Making a bootstrap see the offset charge of a loop of three Josephson junctions

Superconducting islands 1 and 2 and the ground, 0, are joined by the junctions 1–0 (area 2), 1–2 (area 0.75, flux phase π) and 2–0. A junction of the default area, 1, has capacitance C and Josephson energy 2, in units of e²/2C. H = 4(n − g)ᵀc⁻¹(n − g) + V, where c is the capacitance matrix in units of C, nⱼ = −i ∂/∂φⱼ counts Cooper pairs, with no cut-off, the offset charges are g = (0.1, 0.5), and
  V = −4 cos φ₁ − 2 cos φ₂ + 1.5 cos(φ₁ − φ₂).
Bound the ground energy E₀.

Bounds, including those on the charging energy, ε and the shift, are rounded outwards (lower ones down, upper ones up). Gaps and percentages come from the printed numbers.

Here c = [2.75, −0.75; −0.75, 1.75], so the charging energy at g = 0 is (28n₁² + 24n₁n₂ + 44n₂²)/17. With the offsets it is (700n₁² + 600n₁n₂ + 1100n₂² − 440n₁ − 1160n₂ + 312)/425. With uⱼ = exp(iφⱼ), n − g has the same commutators as n, so squares alone can't prove more than the ground energy at g = 0. But charges are integers, which makes each of these products P nonnegative:
  n₁(n₁ − 1), n₂(n₂ − 1), (n₁ + n₂)(n₁ + n₂ − 1), (n₁ − n₂)(n₁ − n₂ + 1)

Subtracting
  2.1n₂(n₂ − 1)
leaves the charging energy (1400n₁² + 1200n₁n₂ + 415n₂² − 880n₁ − 535n₂ + 624)/850, which is at least 0.525 for all real n. Its offset can only raise the energy, so E₀ ≥ 0.525 + min ε, where ε is the local energy of any exp F under (280n₁² + 240n₁n₂ + 83n₂²)/170 + V. Take
  F = 0.9 cos φ₁ + 0.8 cos φ₂ − 0.3 cos(φ₁ − φ₂)
  ∂₁F = −0.9 sin φ₁ + 0.3 sin(φ₁ − φ₂)
  ∂₂F = −0.8 sin φ₂ − 0.3 sin(φ₁ − φ₂)
  ε = (−29099 − 87376 cos φ₁ − 46080 cos φ₂ + 22680 cos 2φ₁ + 17280 cos(φ₁ + φ₂) + 26340 cos(φ₁ − φ₂) + 5312 cos 2φ₂ − 8640 cos(2φ₁ − φ₂) + 1776 cos(φ₁ − 2φ₂) + 1107 cos(2φ₁ − 2φ₂))/34000
A sum of squares proves ε ≥ −3.1, so E₀ ≥ −2.575. With more harmonics,
  F = 1.24 cos φ₁ + 0.85 cos φ₂ − 0.06 cos 2φ₁ − 0.04 cos(φ₁ + φ₂) − 0.33 cos(φ₁ − φ₂) + 0.01 cos(2φ₁ − φ₂)
  ε = (−5089593 − 5873572 cos φ₁ − 3672200 cos φ₂ + 3039978 cos 2φ₁ + 1920480 cos(φ₁ + φ₂) + 1611080 cos(φ₁ − φ₂) + 547667 cos 2φ₂ − 838056 cos 3φ₁ − 641600 cos(2φ₁ + φ₂) − 920040 cos(2φ₁ − φ₂) − 138040 cos(φ₁ + 2φ₂) + 212346 cos(φ₁ − 2φ₂) + 40320 cos 4φ₁ + 38400 cos(3φ₁ + φ₂) + 235840 cos(3φ₁ − φ₂) + 9648 cos(2φ₁ + 2φ₂) + 107257 cos(2φ₁ − 2φ₂) − 10560 cos(4φ₁ − φ₂) − 18678 cos(3φ₁ − 2φ₂) + 723 cos(4φ₁ − 2φ₂))/3400000
Now ε ≥ −2.91, so E₀ ≥ −2.385. On the charge states (−1, 1), (0, 0), (0, 1), (1, 0), (1, 1),
  H = [792/425, 0.75, −2, 0, 0; 0.75, 312/425, −1, −2, 0; −2, −1, 252/425, 0.75, −2; 0, −2, 0.75, 572/425, −1; 0, 0, −2, −1, 1112/425],
and the vector (0.47, 0.46, 1, 0.23, 0.52) gives E₀ ≤ −1.67.

Level L imposes ⟨O†O⟩ ≥ 0 on products of up to L of V's exponentials, or up to L − 1 and one charge, and ⟨O†PO⟩ ≥ 0 on products of up to L − 1. The duals are checked exactly. The gap is the distance to the best upper bound, relative to the shift E₀(g) − E₀(0) ≈ 0.342.

L | free moments | lower bound without P | with P | gap | seconds
1 | 20 | −2.80 | −2.50 | 1.1 | 0.02
2 | 98 | −2.5032 | −2.1793 | 0.11 | 0.3
3 | 248 | −2.487 | −2.157 | 0.050 | 8

A trial state with all |nⱼ| ≤ 15 gives E₀ ≤ −2.140. At g = 0, the last bound without P and a similar trial state put E₀(0) in [−2.487, −2.482], so the shift lies in [0.325, 0.347]. At level 2 the heaviest term with P is about 1.6 O†PO, with P = n₂(n₂ − 1) and O ≈ 1 − 0.1u₂ − 0.1u₂⁻¹, rounded to tenths and without any smaller terms.

kept at level 2 (selected cases) | lower bound | part of the full gain
no P | −2.5032 | 0%
only ⟨P⟩ ≥ 0 | −2.2419 | 80.7%
only single islands' P | −2.1793 | 100%
only P = n₁(n₁ − 1) | −2.5032 | 0%
only P = n₂(n₂ − 1) | −2.1793 | 100%
only P = (n₁ + n₂)(n₁ + n₂ − 1) | −2.4992 | 1.2%
everything | −2.1793 | 100%

The last optimum without P has ⟨n⟩ = g, and its least ⟨P⟩ is ⟨n₂(n₂ − 1)⟩ = −0.20, which no integer charge allows.

As the first offset varies:

g₁ | E₀, from level 2 and a trial state
0 | [−2.180, −2.141]
0.2 | [−2.180, −2.138]
0.3 | [−2.176, −2.134]
0.4 | [−2.169, −2.132]